The ³I terms of h⁴ with Coulomb repulsion in a trap: a test of Hund's first rule by pair counting

Four electrons occupy the 22 states of one l = 5 shell, without spin–orbit coupling. With n_λ the number of pairs of orbital angular momentum λ,
H = 100 n₀ + 45 n₁ + 33 n₂ + 9 n₃ + 3 n₄ − 12 n₅ − 12 n₆ − 21 n₇ − 12 n₈ − 16 n₉ + 29 n₁₀,
scaled and rounded from Coulomb repulsion between nodeless oscillator orbitals, less its monopole part. Bound E, the lowest of the eight ³I terms, and compare it with the term that Hund's rules pick.

Bounds are rounded outwards (lower ones down, upper ones up), the certificate's collected terms down, and the distance to Hund's term up. Gaps and percentages come from the printed numbers.

Hund's term ⁵T occurs once and contains the determinant with m = 5, 4, 3, 2 up. That has n₅ = 7/13, n₇ ≈ 1.70 and n₉ = 64/17, so, from the unrounded numbers, E(⁵T) ≈ −102.33.

Minimizing ⟨H⟩ over mean n_λ ≥ 0, under conditions that every state obeys, bounds E from below. Of the 6 pairs, spin 1 makes Y = n₁ + n₃ + n₅ + n₇ + n₉ = S(S + 1)/2 + 3·4·2/8 = 4 triplets. L = 6 fixes X = 2 n₁ + 6 n₂ + 12 n₃ + 20 n₄ + 30 n₅ + 42 n₆ + 56 n₇ + 72 n₈ + 90 n₉ + 110 n₁₀ at 42 + 4·2·30 = 282. So E ≥ −99.0, at n₅ = 1, n₆ = 2 and n₇ = 3. The squares of the charge and spin multipoles of rank k ≤ 10 can't be negative: G_k = 4 + 2 Σ R_k n_λ ≥ 0 and G′_k = 12 + 2 (Σ_(λ odd) − 3 Σ_(λ even)) R_k n_λ ≥ 0, with the 6j symbol R_k = 11(−1)^λ{5 5 λ; 5 5 k}. With v particles unpaired (the seniority), the quasi-spin Casimir gives n₀ = (4 − v)(20 − v)/44. Only v = 4 occurs here, so n₀ = 0.

Each step imposes the violated condition that raises the bound most. Bounds come from the unrounded minima.
1. G₂ = 4 + (390 n₀ + 351 n₁ + 277 n₂ + 176 n₃ + 60 n₄ − 55 n₅ − 149 n₆ − 198 n₇ − 174 n₈ − 45 n₉ + 225 n₁₀)/195 is −0.856 there. Imposing G₂ ≥ 0 gives E ≥ −90.8, at n₅ ≈ 1.64, n₆ = 2, n₇ ≈ 1.87 and n₉ ≈ 0.491.
Now all 20 hold. For a certificate, subtract the conditions with rounded multipliers, collect terms, and give all 6 pairs the lowest coefficient:
H ≥ H − 9.6 G₂ + 5.5 (Y − 4) + 0.075 (X − 282)
≥ −81.55 + 80.80 n₀ + 33.37 n₁ + 19.81 n₂ + 6.73 n₃ + 1.54 n₄ − 1.55 n₅ − 1.52 n₆ − 1.56 n₇ + 1.96 n₈ − 1.54 n₉ + 26.17 n₁₀
≥ −81.55 − 6·1.56 ≥ −91.0. The unrounded certificate, which isn't printed, proves the stronger −90.8.

The best ³I vector in 75 determinants, with n_λ ≈ 0, 0.02, 0.04, 0.43, 0.66, 1.11, 1.05, 1.53, 0.25, 0.91, 0.01, gives E ≤ −67.4. Its excess of 23.6 over −91.0 comes from the certificate's terms (multiplier times value in the unrounded state), led by 9.6·1.59 for G₂ (65%), 8.29·0.431 for n₃ (15%), 3.1·0.659 for n₄ (9%), 3.52·0.248 for n₈ (4%) and 21.37·0.0375 for n₂ (3%). The linear program (3 ms) leaves a gap of 67% of 35.0, that vector's distance to ⁵T. For O cubic in the fermion operators, O†O + OO† ≥ 0 has no three-body part. These T1 and T2 conditions (0.2 s) raise the bound to −83.2 (gap 45%).
So 19.1 ≤ E − E(⁵T) ≤ 35.0, with the lower bound from the run with T1 and T2, whose own certificate isn't printed. The ³I terms obey Hund's first rule, as the sum rules already show.

Lower and upper bounds on the lowest term of each of these types, measured from ⁵T:
term | how many | linear program | + T1, T2 | at most
³D | 4 | 15.7 | 22.5 | 35.6
³F | 8 | 13.7 | 21.9 | 35.1
³G | 7 | 13.1 | 21.1 | 35.9
³H | 10 | 12.4 | 20.2 | 38.9
³I | 8 | 11.5 | 19.1 | 35.0
³K | 10 | 10.4 | 17.8 | 33.7
³L | 8 | 9.2 | 16.4 | 36.0
³M | 9 | 7.9 | 14.9 | 29.0
³N | 6 | 6.4 | 13.2 | 24.9